Which occupied and virtual blocks of T1 and T2 matter: three As–H σ bonds of arsine with its As–H2, As–H3 and As–H4 bonds stretched to 2.00 Å

Arsine (AsH₃, SMILES [AsH3]), with its As–H2, As–H3 and As–H4 bonds stretched from 1.50 to 2.00 Å. We keep 6 electrons in 6 localized RHF/def2-SVP orbitals, and freeze the other 30. Filled in the mean field: 1 = σ(As–H2), 2 = σ(As–H3), 3 = σ(As–H4). Empty: 4 = σ*(As–H2), 5 = σ*(As–H3), 6 = σ*(As–H4).

H = Σ h_pq E_pq + ½ Σ (pq|rs)(E_pq E_rs − δ_qr E_ps), where E_pq = a_p†a_q + b_p†b_q, and a and b annihilate up and down electrons. Our bounds are for this finite model, defined by these rounded integrals, with h_pq = h_qp, (pq|rs) = (qp|rs) = (rs|pq) and all others zero. Repulsion integrals under 8 were replaced by their mean field. All energies are in millihartree.
h11 = −1913, h22 = −1913, h33 = −1913, h44 = −1592, h55 = −1592, h66 = −1592, h12 = −35, h13 = −35, h14 = −101, h15 = −26, h16 = −26, h23 = −35, h24 = −26, h25 = −101, h26 = −26, h34 = −26, h35 = −26, h36 = −101, h45 = −23, h46 = −23, h56 = −23
(11|11) = 464, (11|22) = 249, (11|33) = 249, (11|44) = 426, (11|55) = 257, (11|66) = 257, (22|22) = 465, (22|33) = 249, (22|44) = 257, (22|55) = 426, (22|66) = 257, (33|33) = 464, (33|44) = 257, (33|55) = 257, (33|66) = 426, (44|44) = 427, (44|55) = 266, (44|66) = 266, (55|55) = 427, (55|66) = 266, (66|66) = 427
(14|14) = 129, (15|15) = 8, (16|16) = 8, (24|24) = 8, (25|25) = 129, (26|26) = 8, (34|34) = 8, (35|35) = 8, (36|36) = 129, (45|45) = 11, (46|46) = 11, (56|56) = 11
(11|14) = −71, (11|24) = 13, (11|25) = 43, (11|34) = 13, (11|36) = 43, (11|45) = 9, (11|46) = 9, (22|14) = 43, (22|15) = 13, (22|25) = −71, (22|35) = 13, (22|36) = 43, (22|45) = 9, (22|56) = 9, (33|14) = 43, (33|16) = 13, (33|25) = 43, (33|26) = 13, (33|36) = −71, (33|46) = 9, (33|56) = 9, (44|14) = −63, (44|24) = 9, (44|25) = 49, (44|34) = 9, (44|36) = 49, (55|14) = 49, (55|15) = 9, (55|25) = −63, (55|35) = 9, (55|36) = 49, (66|14) = 49, (66|16) = 9, (66|25) = 49, (66|26) = 9, (66|36) = −63
(14|25) = 19, (14|36) = 19, (15|45) = 9, (16|46) = 9, (24|45) = 9, (25|36) = 19, (26|56) = 9, (34|46) = 9, (35|56) = 9

We want the energy E of the lowest singlet to within 0.07, using only some blocks of the three-index conditions. A block takes each factor from one class of the mean field's orbitals: occupied (o), {1,2,3}; virtual (v), {4,5,6}. The variational 2-RDM (two-electron reduced density matrix) lower bound, or bootstrap, is a semidefinite program. Its unknowns are the one- and two-body moments (expectation values), and it minimizes ⟨H⟩ under conditions that the true state meets. The moments that it finds, the minimizer, need not be those of any state. They can be taken real, and averaged over spin rotations. We start with the sum rules ⟨N⟩ = 6, ⟨E_pq N⟩ = 6⟨E_pq⟩ and ⟨S²⟩ = 0, and with ⟨O†O⟩ ≥ 0 for every O that removes two electrons (the P condition), adds two (Q) or moves one (G). At each step we try further conditions, shortlist them, and from that list keep the cheapest that meets the target, or else the cheapest that gains at least two thirds as much as the best. A new block can be a matrix of its own, or share one with other blocks, which adds the entries between them. If it joins the last matrix that we kept, we count only the rise in cost.

For orbital 1, say, α1 = a1†a1, β1 = b1†b1, α1′ = 1 − α1, n1 = E11, m1 = 2 − n1, S1 is its spin, and z1 and d1 project on zero and double occupation. A configuration lists the number of electrons in each orbital. The upper bound comes from a trial state, here the lowest singlet eigenvector, at −7175.188. Its main configurations, with their weights rounded down, are 222000 89.2%, 202020 3.3%, 022200 3.3%, 220002 3.3%, 002220 0.12%, 200022 0.12%. Numbers are computed in floating point unless they are called proved. Proved bounds are rounded outwards. Unproved energies and gains can be off by 1 in their last digit, as we round them so that they add up. Working uses the printed numbers, an expectation value given without working uses the unrounded moments, and a 0 may be a small number rounded.

Step 1. P, Q and G give −7176.849, which leaves a gap of 1.661. We show a few of the moments, rounded, in units of 10⁻⁴. We mostly pick ones that differ a lot from the trial state's, or that a test below depends on.
moment | meaning | trial state | minimizer
m1n4 | holes in σ(As–H2) times electrons in σ*(As–H2) | 1467 | 1519
m1n5 | holes in σ(As–H2) times electrons in σ*(As–H3) | 68 | 119
m3n5 | holes in σ(As–H4) times electrons in σ*(As–H3) | 68 | 119
m3n6 | holes in σ(As–H4) times electrons in σ*(As–H4) | 1467 | 1519
E32² | a pair from σ(As–H3) to σ(As–H4) | 45 | 217
E54² | a pair from σ*(As–H2) to σ*(As–H3) | 48 | 218
E41E52 | electrons from σ(As–H2) to σ*(As–H2) and from σ(As–H3) to σ*(As–H3) | −502 | −651
Against the trial state, the minimizer changes the terms of H that move no electrons by +2.67. Among the others, it saves most on moving two electrons from σ(As–H2) and σ(As–H3) to σ*(As–H2) and σ*(As–H3) (−0.57), then two electrons from σ(As–H3) and σ(As–H4) to σ*(As–H3) and σ*(As–H4) (−0.57), then two electrons from σ(As–H2) and σ(As–H4) to σ*(As–H2) and σ*(As–H4) (−0.57).

To find the numbered tests, we scan thousands of simple three-index inequalities at the minimizer, and pick a few that it breaks, favouring short ones with a large estimated gain.

Erdahl's T1 condition is ⟨O†O + OO†⟩ ≥ 0 for any sum O of products of three annihilators. The three-body terms cancel.
(1) This tests the amplitude for moving a pair from σ(As–H2) to σ(As–H4) with the T1 operators u = a3b3a6, v = a1b1a6 and w = a2b2a6, writing (u,v) for ⟨u†v + vu†⟩.
(u,u) = ⟨α3β3α6 + α3′β3′α6′⟩ = ⟨½ n6 + z3 − ½ m3n6⟩ = ½(773) + 378 − ½(1519) = 5
(v,v) = ⟨α1β1α6 + α1′β1′α6′⟩ = ⟨½ n6 + z1 − ½ m1n6⟩ = ½(773) + 378 − ½(119) = 705
(w,w) = ⟨α2β2α6 + α2′β2′α6′⟩ = ⟨½ n6 + z2 − ½ m2n6⟩ = ½(773) + 379 − ½(119) = 706
(u,v) = ⟨a3†b3†b1a1⟩ = ⟨½ E31²⟩ = ½(217) = 108.5
(u,w) = ⟨a3†b3†b2a2⟩ = ⟨½ E32²⟩ = ½(217) = 108.5
(v,w) = ⟨a2†b2†b1a1⟩ = ⟨½ E21²⟩ = ½(217) = 108.5
For O = 11u − v − w, (O,O) = 121(5) + 705 + 706 − 22(108.5) − 22(108.5) + 2(108.5) = −2541, which is impossible. The trial state gives 680.

T2 is like T1, but for products of a creator followed by two annihilators.
(2) This tests the amplitude for moving a pair from σ*(As–H2) to σ*(As–H3) with the T2 operators u = b5†a1a4, v = b5†a1a5 and w = b4†a1a5.
(u,u) = ⟨α1α4β5′ + α1′α4′β5⟩ = ⟨½ n4 − ¼ m1n4 + ¼ m1n5 − ¼ n4n5 + ⅓ S1·S4 + ⅓ S1·S5 + ⅓ S4·S5⟩ = ½(773) − ¼(1519) + ¼(119) − ¼(112) + ⅓(−5) + ⅓(−4) + ⅓(2) ≈ 6.2
(v,v) = ⟨α1α5β5′ + α1′α5′β5⟩ = ⟨½ n5 − d5 + ⅔ S1·S5⟩ = ½(775) − 382 + ⅔(−4) ≈ 2.8
(w,w) = ⟨α1β4′α5 + α1′β4α5′⟩ = ⟨½ n5 + ¼ m1n4 − ¼ m1n5 − ¼ n4n5 + ⅓ S1·S4 + ⅓ S1·S5 + ⅓ S4·S5⟩ = ½(775) + ¼(1519) − ¼(119) − ¼(112) + ⅓(−5) + ⅓(−4) + ⅓(2) ≈ 707
(u,v) = ⟨a5†a4 − a5†a4α1′ − a5†a4β5⟩ = ⟨½ E54 − ½ E54n5 − ⅙ E54m1 − ⅙ E51E14⟩ = ½(−7) − ½(11) − ⅙(27) − ⅙(8) ≈ −14.8
(u,w) = ⟨−a5†b5†b4a4⟩ = ⟨−½ E54²⟩ = −½(218) = −109
(v,w) = ⟨b5†b4α1′ − b5†b4α5⟩ = ⟨−½ E54n5 + ⅓ E54m1 − ⅙ E51E14⟩ = −½(11) + ⅓(27) − ⅙(8) ≈ 2.2
For O = 7u + 5v + w, (O,O) = 49(6.2) + 25(2.8) + 707 + 70(−14.8) + 14(−109) + 10(2.2) ≈ −1459, which is impossible. The trial state gives 747.

A condition's cost is its number of Lagrange multipliers: one for an equation or inequality, and r(r + 1)/2 for each spin block with r rows, which makes 2034 for P, Q and G. Its least eigenvalue is that of its matrix at the current minimizer, in the moments' units, with a row for each distinct product of operators. Its gain is the rise in the bound when we add it and solve again.
condition | cost | least eigenvalue | gain
T1 on ooo | 37 | 8906 | 0.000
T1 on oov | 423 | −41 | 0.839
T1 on ovv | 423 | −33 | 0.759
T1 on vvv | 37 | 8918 | 0.000
T2 on o†oo | 423 | −10 | 0.029
T2 on o†ov | 1863 | −34 | 0.579
T2 on o†vv | 423 | 8912 | 0.000
T2 on v†oo | 423 | 8904 | 0.000
T2 on v†ov | 1863 | −43 | 0.685
T2 on v†vv | 423 | −29 | 0.038
We keep T1 on oov, and the gap falls to 0.822.

Step 2.
moment | meaning | trial state | minimizer
m1n4 | holes in σ(As–H2) times electrons in σ*(As–H2) | 1467 | 1490
m2n4 | holes in σ(As–H3) times electrons in σ*(As–H2) | 68 | 101
m2n6 | holes in σ(As–H3) times electrons in σ*(As–H4) | 68 | 101
E41E52 | electrons from σ(As–H2) to σ*(As–H2) and from σ(As–H3) to σ*(As–H3) | −502 | −623
E45E64 | electrons from σ*(As–H3) to σ*(As–H2) and from σ*(As–H2) to σ*(As–H4) | 0 | 24

(3) This tests the amplitude for moving an electron from σ*(As–H3) to σ*(As–H4) with the T2 operators u = b4†a3a4, v = b5†a3a6 and w = b4†a4a6.
(u,u) = ⟨α3α4β4′ + α3′α4′β4⟩ = ⟨½ n4 − d4 + ⅔ S3·S4⟩ = ½(763) − 371 + ⅔(−3) = 8.5
(v,v) = ⟨α3β5′α6 + α3′β5α6′⟩ = ⟨½ n6 + ¼ m3n5 − ¼ m3n6 − ¼ n5n6 + ⅓ S3·S5 + ⅓ S3·S6 + ⅓ S5·S6⟩ = ½(763) + ¼(100) − ¼(1490) − ¼(93) + ⅓(−3) + ⅓(−11) + ⅓(0) ≈ 6.1
(w,w) = ⟨α4β4′α6 + α4′β4α6′⟩ = ⟨½ n4 − d4 + ⅔ S4·S6⟩ = ½(763) − 371 + ⅔(0) = 10.5
(u,v) = ⟨−a6†b4†b5a4⟩ = ⟨−⅙ E65n4 − ⅓ E45E64⟩ = −⅙(17) − ⅓(24) ≈ −10.8
(u,w) = ⟨−a6†a3α4 + a6†a3β4⟩ = ⟨⅙ E63n4 + ⅓ E43E64⟩ = ⅙(−5) + ⅓(−10) ≈ −4.2
(v,w) = ⟨−a4†b5†b4a3⟩ = ⟨−⅙ E53n4 − ⅓ E43E54⟩ = −⅙(−3) − ⅓(17) ≈ −5.2
For O = 2u + 2v + w, (O,O) = 4(8.5) + 4(6.1) + 10.5 + 8(−10.8) + 4(−4.2) + 4(−5.2) ≈ −55, which is impossible. The trial state gives 48.

(4) This tests the amplitude for moving an electron from σ*(As–H3) to σ*(As–H4) with the T1 operators u = a1b3a4, v = a1a4b5 and w = a1b4a6.
(u,u) = ⟨α1β3α4 + α1′β3′α4′⟩ = ⟨½ n4 + ¼ m1m3 − ¼ m1n4 − ¼ m3n4 − ⅓ S1·S3 + ⅓ S1·S4 − ⅓ S3·S4⟩ = 5
(v,v) = ⟨α1α4β5 + α1′α4′β5′⟩ = ⟨½ m1 − ¼ m1n4 − ¼ m1n5 + ¼ n4n5 + ⅓ S1·S4 − ⅓ S1·S5 − ⅓ S4·S5⟩ = 4
(w,w) = ⟨α1β4α6 + α1′β4′α6′⟩ = ⟨½ m1 − ¼ m1n4 − ¼ m1n6 + ¼ n4n6 − ⅓ S1·S4 + ⅓ S1·S6 − ⅓ S4·S6⟩ = 10
(u,v) = ⟨b5†b3α1′ − b5†b3α4⟩ = ⟨⅓ E53m1 − ⅓ E53n4 − ⅙ E51E13 − ⅙ E43E54⟩ = −5
(u,w) = ⟨a6†b4†b3a4⟩ = ⟨⅙ E63n4 + ⅓ E43E64⟩ = −4
(v,w) = ⟨−a6†b4†b5a4⟩ = ⟨−⅙ E65n4 − ⅓ E45E64⟩ = −11
For O = u + v + w, (O,O) = 5 + 4 + 10 + 2(−5) + 2(−4) + 2(−11) = −21, which is impossible. The trial state gives 12.3.

From here on we list a block on its own only if its least eigenvalue is negative, and among the six lowest for single blocks. We try only a few shared matrices: up to five that add a block to the last matrix that we kept and, from step 3, up to two that pair new blocks of the other type, T1 or T2. Where there are more to choose from, we compare their least eigenvalues, and favour low ones. We solve with 12 conditions, and list 7.
condition | cost | least eigenvalue | gain
T1 on ovv | 423 | −18 | 0.033
T2 on o†ov | 1863 | −15 | 0.027
T2 on v†ov | 1863 | −15 | 0.055
T2 on v†vv | 423 | −24 | 0.010
T1 on oov and ooo in one matrix | 262 | −2.8 | 0.041
T1 on oov and ovv in one matrix | 1233 | −27 | 0.364
T1 on oov and vvv in one matrix | 262 | −3.1 | 0.034
The last addition has cut the gain of T1 on ovv from 0.759 to 0.033. We keep T1 on oov and ovv in one matrix, and the gap falls to 0.458.

Step 3.
moment | meaning | trial state | minimizer
m2 | holes in σ(As–H3) | 748 | 757
n4 | electrons in σ*(As–H2) | 746 | 755
n6 | electrons in σ*(As–H4) | 746 | 755
E41E52 | electrons from σ(As–H2) to σ*(As–H2) and from σ(As–H3) to σ*(As–H3) | −502 | −590
E52E63 | electrons from σ(As–H3) to σ*(As–H3) and from σ(As–H4) to σ*(As–H4) | −502 | −590

We solve with 12 conditions, and list 6.
condition | cost | least eigenvalue | gain
T2 on o†ov | 1863 | −1.7 | 0.008
T2 on v†ov | 1863 | −3.2 | 0.080
T1 on oov, ovv and ooo in one matrix | 487 | −1.9 | 0.090
T1 on oov, ovv and vvv in one matrix | 487 | −2.2 | 0.039
T2 on o†ov and v†oo in one matrix | 3987 | −5.1 | 0.155
T2 on o†ov and v†ov in one matrix | 7371 | −3.9 | 0.148
The last addition has raised the gain of T2 on v†ov from 0.055 to 0.080. We keep T2 on o†ov and v†oo in one matrix, and the gap falls to 0.303.

Step 4.
moment | meaning | trial state | minimizer
n4n5 | electrons in σ*(As–H2) times electrons in σ*(As–H3) | 63 | 28
n4n6 | electrons in σ*(As–H2) times electrons in σ*(As–H4) | 62 | 28
n5n6 | electrons in σ*(As–H3) times electrons in σ*(As–H4) | 63 | 28
E41E52 | electrons from σ(As–H2) to σ*(As–H2) and from σ(As–H3) to σ*(As–H3) | −502 | −545
E52E63 | electrons from σ(As–H3) to σ*(As–H3) and from σ(As–H4) to σ*(As–H4) | −502 | −545
Against the trial state, the minimizer changes the terms of H that move no electrons by +0.80. Among the others, it saves most on moving two electrons from σ(As–H2) and σ(As–H3) to σ*(As–H2) and σ*(As–H3) (−0.16), then two electrons from σ(As–H3) and σ(As–H4) to σ*(As–H3) and σ*(As–H4) (−0.16), then two electrons from σ(As–H2) and σ(As–H4) to σ*(As–H2) and σ*(As–H4) (−0.16).

We solve with 10 conditions, and list 4.
condition | cost | least eigenvalue | gain
T2 on o†ov, v†oo and o†oo in one matrix | 2934 | −0.70 | 0.023
T2 on o†ov, v†oo and o†vv in one matrix | 2934 | −1.2 | 0.045
T2 on o†ov, v†oo and v†ov in one matrix | 7209 | −1.9 | 0.089
T2 on o†ov, v†oo and v†vv in one matrix | 2934 | −0.80 | 0.038
We keep T2 on o†ov, v†oo and v†ov in one matrix, and the gap falls to 0.214.

Step 5. The unit is now 10⁻⁵.
moment | meaning | trial state | minimizer
n4n5 | electrons in σ*(As–H2) times electrons in σ*(As–H3) | 626 | 215
n4n6 | electrons in σ*(As–H2) times electrons in σ*(As–H4) | 624 | 214
n5n6 | electrons in σ*(As–H3) times electrons in σ*(As–H4) | 626 | 215
E41E52 | electrons from σ(As–H2) to σ*(As–H2) and from σ(As–H3) to σ*(As–H3) | −5018 | −5412
E52E63 | electrons from σ(As–H3) to σ*(As–H3) and from σ(As–H4) to σ*(As–H4) | −5018 | −5412

We solve with 9 conditions, and list 4.
condition | cost | least eigenvalue | gain
T2 on o†ov, v†oo, v†ov and o†oo in one matrix | 4635 | −8.8 | 0.036
T2 on o†ov, v†oo, v†ov and o†vv in one matrix | 4635 | −13 | 0.026
T2 on o†ov, v†oo, v†ov and v†vv in one matrix | 4635 | −23 | 0.062
T1 on ooo and vvv in one matrix | 139 | 88890 | 0.000
We keep T2 on o†ov, v†oo, v†ov and v†vv in one matrix, and the gap falls to 0.152.

Step 6.
moment | meaning | trial state | minimizer
n4n5 | electrons in σ*(As–H2) times electrons in σ*(As–H3) | 626 | 472
n4n6 | electrons in σ*(As–H2) times electrons in σ*(As–H4) | 624 | 470
n5n6 | electrons in σ*(As–H3) times electrons in σ*(As–H4) | 626 | 472
E41E52 | electrons from σ(As–H2) to σ*(As–H2) and from σ(As–H3) to σ*(As–H3) | −5018 | −5283
E52E63 | electrons from σ(As–H3) to σ*(As–H3) and from σ(As–H4) to σ*(As–H4) | −5018 | −5283

We solve with 7 conditions, and list 3.
condition | cost | least eigenvalue | gain
T2 on o†ov, v†oo, v†ov, v†vv and o†oo in one matrix | 5445 | −13 | 0.096
T2 on o†ov, v†oo, v†ov, v†vv and o†vv in one matrix | 5445 | −12 | 0.050
T1 on ooo and vvv in one matrix | 139 | 89094 | 0.000
We keep T2 on o†ov, v†oo, v†ov, v†vv and o†oo in one matrix, and the gap falls to 0.056.

T2′ extends T2 by letting each of its two squares add its own single annihilators, on any of the same orbitals, to O.
These six additions cost 22932, and meet the target. Leaving out each matrix in turn would lose 0.000 and 0.402. So T1 on oov and ovv in one matrix, the costliest that the target can spare, could now be dropped, which would save 1656 and leave a gap of 0.056. For comparison, P, Q and G would leave 0.351 with all of T1 at a cost of 2695, or 0.026 with all of T2′ at a cost of 30201.

For the conditions that we kept, the Lagrange multipliers write H as a constant plus terms with nonnegative expectation values (a sum-of-squares certificate, too long to print). Rounding them and the trial state, checking in exact arithmetic and rounding the result outwards proves −7175.244 ≤ E ≤ −7175.187.
Evaluating the certificate in the trial state shows where the remaining gap is, rounded so as to add up: 0.001 in P, 0.017 in G and 0.038 in T2 on o†ov, v†oo, v†ov, v†vv and o†oo in one matrix. The other conditions have under 0.001 each.